Smearing bounds for an electron gas in four bands

Point charges Z fill space on a rigid background of charge density −3/(4πr_s³), with Coulomb forces, in Hartree units. We bound the ground-state energy per particle, ε, at r_s = 0.15, 1, 4 and 20.

Species | Fixed share | Z | Principal masses | Statistics
A | 0.2 | 1 | 1, 1, 5 | Fermi, four flavours
B | 0.1 | 1 | 4, 4, 80 | Fermi, two flavours
C | 0.4 | 1 | 5, 5, 10 | Fermi, twelve flavours
D | 0.3 | 1 | 8, 8, 16 | Fermi, two flavours

Bounds are rounded outwards (lower ones down, upper ones up) unless marked ≈, and each species' trial energy is rounded up. Gaps come from the printed numbers.

Following Lieb and Narnhofer, smear each charge over a radius R, with a share Q(y) of it within yR. By Newton's theorem that lowers the repulsion, and with the self-energies Z²α/R added the electrostatic energy is positive. Here α = (1 + ∫₀¹Q²/y² dy)/2. The background costs ZβR²/(2r_s³) more, with β = ∫₀¹y² dQ. The best R = r_s∛(Zα/β) bounds the potential energy by −cZ^(5/3)/r_s, where c = (3/2)∛(α²β).

(a) The density ∝ y³(1 + 2y²)(1 − y³) has Q = (66/49)y⁶ + (99/49)y⁸ − (44/49)y⁹ − (72/49)y¹¹, so Q²/y² = (4356/2401)y¹⁰ + (13068/2401)y¹² − (5808/2401)y¹³ + (9801/2401)y¹⁴ − (18216/2401)y¹⁵ + (1936/2401)y¹⁶ − (14256/2401)y¹⁷ + (6336/2401)y¹⁸ + (5184/2401)y²⁰. Then 2α = 1 + 396/2401 + 13068/31213 − 2904/16807 + 3267/12005 − 2277/4802 + 1936/40817 − 792/2401 + 6336/45619 + 1728/16807 = 117760401/100817990, and β = 99/98 + 396/245 − 36/49 − 792/637 = 4131/6370. So ∛(α/β) = 0.9657 and c ≤ 0.9072.

(b) The density ∝ (1 + y) has Q = (4/7)y³ + (3/7)y⁴, so Q²/y² = (16/49)y⁴ + (24/49)y⁵ + (9/49)y⁶. Then 2α = 1 + 16/245 + 4/49 + 9/343 = 2012/1715, and β = 12/35 + 2/7 = 22/35. So ∛(α/β) = 0.9772 and c ≤ 0.9004.

(c) The density ∝ (1 + 2y)(1 − y⁶)/y has Q = (36/59)y² + (48/59)y³ − (9/59)y⁸ − (16/59)y⁹, so Q²/y² = (1296/3481)y² + (3456/3481)y³ + (2304/3481)y⁴ − (648/3481)y⁸ − (2016/3481)y⁹ − (1536/3481)y¹⁰ + (81/3481)y¹⁴ + (288/3481)y¹⁵ + (256/3481)y¹⁶. Then 2α = 1 + 432/3481 + 864/3481 + 2304/17405 − 72/3481 − 1008/17405 − 1536/38291 + 27/17405 + 18/3481 + 256/59177 = 4546926/3254735, and β = 18/59 + 144/295 − 36/295 − 144/649 = 1458/3245. So ∛(α/β) = 1.158 and c ≤ 0.9045.

The uniform ball has α = β = 3/5 and c = 9/10, the best of these. Ideal Fermi seas, with the masses' geometric mean, bound the kinetic energy by (0.2 × 0.13922 + 0.1 × 0.021925 + 0.4 × 0.028838 + 0.3 × 0.049127)/r_s² ≈ 0.056310/r_s². From above, fermions take the best of a Fermi sea, a polarized one and a polarized determinant of Gaussians on a bcc lattice. The species are either mixed but independent, or apart in neutral domains, and the table has each one's energy per particle.

r_s | 0.15 | 1 | 4 | 20
ε ≥, (a) | −3.546 | −0.8509 | −0.2233 | −0.04522
ε ≥, (b) | −3.500 | −0.8441 | −0.2216 | −0.04488
ε ≥, (c) | −3.528 | −0.8482 | −0.2227 | −0.04509
ε ≥, uniform balls | −3.498 | −0.8437 | −0.2215 | −0.04486
A mixed | 4.846 (sea) | −0.0620 (sea) | −0.0597 (crystal) | −0.01977 (crystal)
B mixed | −0.213 (sea) | −0.2207 (crystal) | −0.0793 (crystal) | −0.01860 (crystal)
C mixed | 0.057 (sea) | −0.2736 (crystal) | −0.1166 (crystal) | −0.02866 (crystal)
D mixed | 0.161 (sea) | −0.3359 (crystal) | −0.1167 (crystal) | −0.02701 (crystal)
ε ≤, mixed | 1.019 | −0.2446 | −0.1015 | −0.02538
A apart | 15.798 (sea) | 0.0629 (sea) | −0.0724 (polarized) | −0.03042 (crystal)
B apart | 1.965 (sea) | −0.3220 (polarized) | −0.1466 (crystal) | −0.03785 (crystal)
C apart | 0.698 (sea) | −0.2927 (polarized) | −0.1475 (crystal) | −0.03794 (crystal)
D apart | 1.850 (sea) | −0.4156 (crystal) | −0.1633 (crystal) | −0.03938 (crystal)
ε ≤, apart | 4.191 | −0.2613 | −0.1371 | −0.03685
best gap/(0.9/r_s) | 75% | 65% | 38% | 18%